Entropy of the lattice gas with at most two particles to a bond on the deltoidal trihexagonal lattice

The infinite deltoidal trihexagonal lattice has sites A to F in each cell (x,y). The bonds are A–B, A–C, A–F(0,−1), B–D(−1,0), B–E, B–E(0,−1), C–D, C–E, C–E(1,−1), D–F, E–F, E–F(−1,0) and their translates, where a bare letter means cell 0. Each site holds n = 0 to 2 particles, and cᵢⱼ is 1 if nᵢ + nⱼ > 2 and otherwise 0. The Boltzmann weight has a factor (1 − cᵢⱼ) for each bond. Z sums these weights on a box of N sites with free boundaries. Bound p = lim (ln Z)/N, the entropy per site.

Bounds are rounded outwards (lower ones down, upper ones up). Gaps and percentages come from the printed numbers.

Give the states 0, 1, 2 independent probabilities (1/2, 1/2, 0) on every site, which breaks no exclusion. No state has an entropy above p, so p ≥ 0.6931.

Order the sites by y, then x, then letter, and write the weight as a product of one factor W per site, which depends on that site and on a few earlier ones, its shield. Summing over the last site turns its W into a number R(shield), and so on backwards, so each site multiplies Z by between min R and max R. Moving a positive factor from some sites in one W to their translates in another leaves p unchanged, and can make R more even. Each site is numbered 0, and its shield 1, 2, … is the first k of its list, but always includes those before the semicolon, with which it interacts.
A: F(0,−1); E(1,−1), D(−1,0), E(0,−1), F(−1,0), F(1,−1)
B: A, D(−1,0), E(0,−1); F(−1,0), E(1,−1), E(−1,0)
C: A, E(1,−1); F(−1,0), B, F(1,−1), E(2,−1)
D: C; E(1,−1), F(−1,0), B, F(1,−1), E(2,−1)
E: C, B, F(−1,0); D, E(−1,0), E(2,−1)
F: E, D; E(2,−1), E(1,−1), F(1,−1), E(3,−1)
States that break an exclusion within the shield cannot occur, and are left out.

With nothing moved, only the sites that interact with site 0 matter.
A: W = (1 − c₀₁), so R(0) = 3, R(1) = 2, R(2) = 1.
B: W = (1 − c₀₁)(1 − c₀₂)(1 − c₀₃), so R(000) = 3, R(001) = R(010) = R(011) = R(100) = R(101) = R(110) = R(111) = 2, and otherwise R = 1.
C: W = (1 − c₀₁)(1 − c₀₂), so R(00) = 3, R(01) = R(10) = R(11) = 2, and otherwise R = 1.
D: W = (1 − c₀₁), so R(0) = 3, R(1) = 2, R(2) = 1.
E: W = (1 − c₀₁)(1 − c₀₂)(1 − c₀₃), so R(000) = 3, R(001) = R(010) = R(011) = R(100) = R(101) = R(110) = R(111) = 2, and otherwise R = 1.
F: W = (1 − c₀₁)(1 − c₀₂), so R(00) = 3, R(01) = R(10) = R(11) = 2, and otherwise R = 1.
Hence 1 × 1 × 1 × 1 × 1 × 1 ≤ e^(6p) ≤ 3 × 3 × 3 × 3 × 3 × 3, and 0.000 ≤ p ≤ 1.099.

At k = 1, move factors from 3 of B to 0 of E; 2 of C to 0 of E; 1 of F to 0 of E; 1 of A to 0 of F; 1 of B to 0 of A; 2 of B to 0 of D; 1 of C to 0 of A; 1 of D to 0 of C and 2 of F to 0 of D.
A: W = (1 − c₀₁) · (11/9)^(n₁²) · (10/11)^(n₀²) · (8/9)^(n₀²), so R(0) = 1 + 0.808 + 0.426 = 2.234, R(1) = 1.222 + 0.988 = 2.210, R(2) = 2.232.
B: W = (1 − c₀₁)(1 − c₀₂)(1 − c₀₃) · (6/5)^n₃ · (11/10)^(n₁² + n₂²). The 27 sums run from R(002) = 1.440 to R(222) = 3.087.
C: W = (1 − c₀₁)(1 − c₀₂) · (9/7)^n₂ · (9/8)^(n₁²) · (9/11)^(n₀²), so R(00) = 2.266, R(01) = 2.338, R(02) = 1.653, R(10) = 2.045, R(11) = 2.630, R(12) = 1.860, R(20) = 1.602, R(21) = 2.059, R(22) = 2.648.
D: W = (1 − c₀₁) · (10/11)^(n₀²) · (11/9)^(n₁²) · (8/9)^(n₀²), so R(0) = 1 + 0.808 + 0.426 = 2.234, R(1) = 1.222 + 0.988 = 2.210, R(2) = 2.232.
E: W = (1 − c₀₁)(1 − c₀₂)(1 − c₀₃) · (5/6)^n₀ · (7/9)^(2n₀), so R(000) = 1 + 0.504 + 0.254 = 1.758, R(001) = R(010) = R(011) = R(100) = R(101) = R(110) = R(111) = 1 + 0.504 = 1.504, and otherwise R = 1.000.
F: W = (1 − c₀₁)(1 − c₀₂) · (9/7)^n₁ · (9/11)^(n₀²) · (9/8)^(n₂²), so R(00) = 2.266, R(01) = 2.045, R(02) = 1.602, R(10) = 2.338, R(11) = 2.630, R(12) = 2.059, R(20) = 1.653, R(21) = 1.860, R(22) = 2.648.
Hence, rounding outwards, 2.209 × 1.440 × 1.601 × 2.209 × 1.000 × 1.601 ≤ e^(6p) ≤ 2.235 × 3.087 × 2.648 × 2.235 × 1.759 × 2.648, and 0.481 ≤ p ≤ 0.875.

Next, arbitrary moved factors are optimized for each side separately, the lower one by a local search. The upper bound is then the Markov entropy decomposition, which replaces the entropy per site by that of a site given its shield. Gaps are relative to Δ ≈ 0.736, the midpoint of the best bounds.
k | shield states | p ≥ | p ≤ | gap/Δ | time
1 | 78 | 0.715 | 0.810 | 13% | 0.3 s
2 | 84 | 0.720 | 0.779 | 8.0% | 0.6 s
3 | 144 | 0.720 | 0.769 | 6.7% | 0.7 s
4 | 339 | 0.7328 | 0.7403 | 1.0% | 0.9 s
5 | 714 | 0.7328 | 0.7379 | 0.69% | 3 s
6 | 1,797 | 0.7358 | 0.7370 | 0.16% | 10 s

The Bethe approximation, 0.7344, lies 0.19% of Δ below the best lower bound. At k = 4, the upper bound is 1.099 with nothing moved, 0.8096 with one-site factors, 0.7474 with pairs, 0.7404 with triples and 0.7403 with four-site factors, as with all factors.

The local distribution that attains the k = 6 upper bound has, uncertified, ⟨nᵢ⟩ = 0.499, against 0.500 in the product state. With an added weight w^(nᵢ) for each site, w = 20/21 gives p ≤ 0.7129 and w = 21/20 gives p ≤ 0.7616. As p is convex in ln w, with slope ⟨nᵢ⟩, chords to p ≥ 0.7358 prove 0.469 ≤ ⟨nᵢ⟩ ≤ 0.529, averaged over sites.